Which solvable potential comes closest to a Navarro–Frenk–White halo?

In the continuum in three dimensions, H = −½∇² + V(r) (ħ = 1, unit mass), with V(r) = −10 ln(1 + r)/r. With n radial nodes, bound the levels (n = 0, ℓ = 0), (n = 0, ℓ = 1), (n = 0, ℓ = 2) and (n = 2, ℓ = 0) by pointwise comparison with solvable potentials. Errors, in brackets, are relative to the binding energy.

Bounds are rounded outwards (lower ones down, upper ones up). Errors and the gap come from the printed numbers.

Let U be V plus the centrifugal term. If U − W ≥ c everywhere, min–max puts each level above c plus W's level, and U − W ≤ c puts it below. Each c is proved in interval arithmetic, for rounded parameters. Only some of the forms tried are listed. On each side the last is the best, leaving aside any that barely improves on a simpler one. Errors are measured from the middle of the node count's interval.

For n = 0, ℓ = 0, U = −10 ln(1 + r)/r, and a validated node count gives −6.1257 < E < −6.1256.
- The Coulomb form, W = ½[s(s − 1)/r² − b/r], has the level ½[−b²/(2n + 2s)²]. With s = 1 and b = 2.64: W = −1.32/r and U − W ≥ −5.702, tightest at r ≈ 0.75. Adding ½[−(2.64/2)²] ≈ −0.871 gives E ≥ −6.58 (7.4%).
- The Pöschl–Teller form, W = ½[α²s(s − 1)/sinh²(αr) − α²b(b + 1) sech²(αr)], has the level ½[−α²(b − s − 2n)²] if b > s + 2n. With α = 0.89, s = 0.92 and b = 2.41: W = −0.02914928/sinh²(0.89r) − 3.254778505 sech²(0.89r) and U − W ≥ −5.3269, tightest at r ≈ 0.35 and 1.3. Adding ½[−(0.89·1.49)²] ≈ −0.8793 gives E ≥ −6.207 (1.3%).
- From below, the search found no gain from moving s away from 1 in the Coulomb form.
- The oscillator form, W = ½[s(s − 1)/r² + b²r²], has the level ½[b(4n + 2s + 1)]. With s = 1 and b = 1.3: W = 0.845r² and U − W ≤ −7.766, tightest at r ≈ 1.1. Adding ½[1.3·3] ≈ 1.950 gives E ≤ −5.81 (5.2%).
- Pöschl–Teller, with α = 0.38, s = 1 and b = 10.1: W = −8.094342 sech²(0.38r) and U − W ≤ 0.099, tightest at r ≈ 1.0. Adding ½[−(0.38·9.1)²] ≈ −5.9789 gives E ≤ −5.87 (4.2%).
- The trigonometric Rosen–Morse form, W = ½[s(s − 1)α²/sin²(αr) − bα cot(αr)], has the level ½[−b²/(2n + 2s)² + α²(n + s)²] inside a wall at π/α. With α = 0.95, s = 1.36 and b = 3.29: W = 0.220932/sin²(0.95r) − 1.56275 cot(0.95r) and U − W ≤ −6.103, tightest at r ≈ 0.40 and 1.4. Adding ½[1.292² − (3.29/2.72)²] ≈ 0.1031 gives E ≤ −5.99 (2.2%).
- From above, the search found no gain from moving s away from 1 in the oscillator form.
The gap is 3.5%. This is how far the two best curves lie from U:
r | 0.25 | 0.53 | 0.96 | 1.5 | 2.2
probability inside r | 2% | 15% | 50% | 84% | 98%
Pöschl–Teller, below | 0.079 | 0.051 | 0.039 | 0.016 | 0.292
trigonometric Rosen–Morse, above | 0.358 | 0.033 | 0.050 | 0.002 | 0.370

For n = 0, ℓ = 1, U = −10 ln(1 + r)/r + 1/r², and a validated node count gives −4.9955 < E < −4.9954.
- Coulomb, with s = 2 and b = 5.8: W = 1/r² − 2.9/r and U − W ≥ −4.182, tightest at r ≈ 1.4. Adding ½[−(5.8/4)²] ≈ −1.051 gives E ≥ −5.24 (4.9%).
- Pöschl–Teller, with α = 0.53, s = 1.78 and b = 4.27: W = 0.19500078/sinh²(0.53r) − 3.160532305 sech²(0.53r) and U − W ≥ −4.155, tightest at r ≈ 0.86 and 2.1. Adding ½[−(0.53·2.49)²] ≈ −0.8708 gives E ≥ −5.026 (0.61%).
- Oscillator, with s = 2 and b = 0.857: W = 1/r² + 0.3672245r² and U − W ≤ −6.903, tightest at r ≈ 1.7. Adding ½[0.857·5] ≈ 2.143 gives E ≤ −4.76 (4.7%).
- Pöschl–Teller, with α = 0.27, s = 2 and b = 13.5: W = 0.0729/sinh²(0.27r) − 7.1350875 sech²(0.27r) and U − W ≤ 0.005, tightest at r ≈ 1.6 and ∞. Adding ½[−(0.27·11.5)²] ≈ −4.821 gives E ≤ −4.81 (3.7%).
- Trigonometric Rosen–Morse, with α = 0.49, s = 2.57 and b = 7.36: W = 0.484389745/sin²(0.49r) − 1.8032 cot(0.49r) and U − W ≤ −4.7354, tightest at r ≈ 0.90 and 2.1. Adding ½[1.2593² − (7.36/5.14)²] ≈ −0.2323 gives E ≤ −4.967 (0.57%).

For n = 0, ℓ = 2, U = −10 ln(1 + r)/r + 3/r², and a validated node count gives −4.2202 < E < −4.2201.
- Coulomb, with s = 3 and b = 8.8: W = 3/r² − 4.4/r and U − W ≥ −3.294, tightest at r ≈ 2.0. Adding ½[−(8.8/6)²] ≈ −1.076 gives E ≥ −4.37 (3.6%).
- Pöschl–Teller, with α = 0.38, s = 2.61 and b = 5.91: W = 0.30339162/sinh²(0.38r) − 2.94851082 sech²(0.38r) and U − W ≥ −3.4501, tightest at r ≈ 1.4 and 2.8. Adding ½[−(0.38·3.3)²] ≈ −0.7863 gives E ≥ −4.237 (0.40%).
- Oscillator, with s = 3 and b = 0.615: W = 3/r² + 0.1891125r² and U − W ≤ −6.188, tightest at r ≈ 2.4. Adding ½[0.615·7] ≈ 2.153 gives E ≤ −4.03 (4.5%).
- Pöschl–Teller, with α = 0.21, s = 3 and b = 16.7: W = 0.1323/sinh²(0.21r) − 6.5177595 sech²(0.21r) and U − W ≤ 0.059, tightest at r ≈ 2.2. Adding ½[−(0.21·13.7)²] ≈ −4.1386 gives E ≤ −4.07 (3.6%).
- Trigonometric Rosen–Morse, with α = 0.31, s = 3.77 and b = 11.4: W = 0.501781345/sin²(0.31r) − 1.767 cot(0.31r) and U − W ≤ −3.7479, tightest at r ≈ 1.4. Adding ½[1.1687² − (11.4/7.54)²] ≈ −0.4600 gives E ≤ −4.207 (0.31%).

For n = 2, ℓ = 0, U = −10 ln(1 + r)/r, and a validated node count gives −3.610 < E < −3.609.
- Coulomb, with s = 1 and b = 8.82: W = −4.41/r and U − W ≥ −3.289, tightest at r ≈ 2.0. Adding ½[−(8.82/6)²] ≈ −1.080 gives E ≥ −4.37 (21%).
- Pöschl–Teller, with α = 0.43, s = 0.85 and b = 6.65: W = −0.011787375/sinh²(0.43r) − 4.703162625 sech²(0.43r) and U − W ≥ −3.462, tightest at r ≈ 0.36 and 3.8. Adding ½[−(0.43·1.8)²] ≈ −0.300 gives E ≥ −3.77 (4.4%).
- Oscillator, with s = 1 and b = 0.376: W = 0.070688r² and U − W ≤ −5.148, tightest at r ≈ 3.8. Adding ½[0.376·11] ≈ 2.068 gives E ≤ −3.08 (15%).
- Pöschl–Teller, with α = 0.15, s = 1 and b = 21.8: W = −5.5917 sech²(0.15r) and U − W ≤ 0, tightest at r ≈ 3.4 and ∞. Adding ½[−(0.15·16.8)²] ≈ −3.175 gives E ≤ −3.17 (12%).
- Trigonometric Rosen–Morse, with α = 0.35, s = 1.9 and b = 7.72: W = 0.1047375/sin²(0.35r) − 1.351 cot(0.35r) and U − W ≤ −3.894, tightest at r ≈ 0.56 and 4.2. Adding ½[1.365² − (7.72/7.8)²] ≈ 0.442 gives E ≤ −3.45 (4.4%).

By these comparisons, the step from (n = 0, ℓ = 2) up to (n = 2, ℓ = 0) is between 0.43 and 0.79, which proves their order.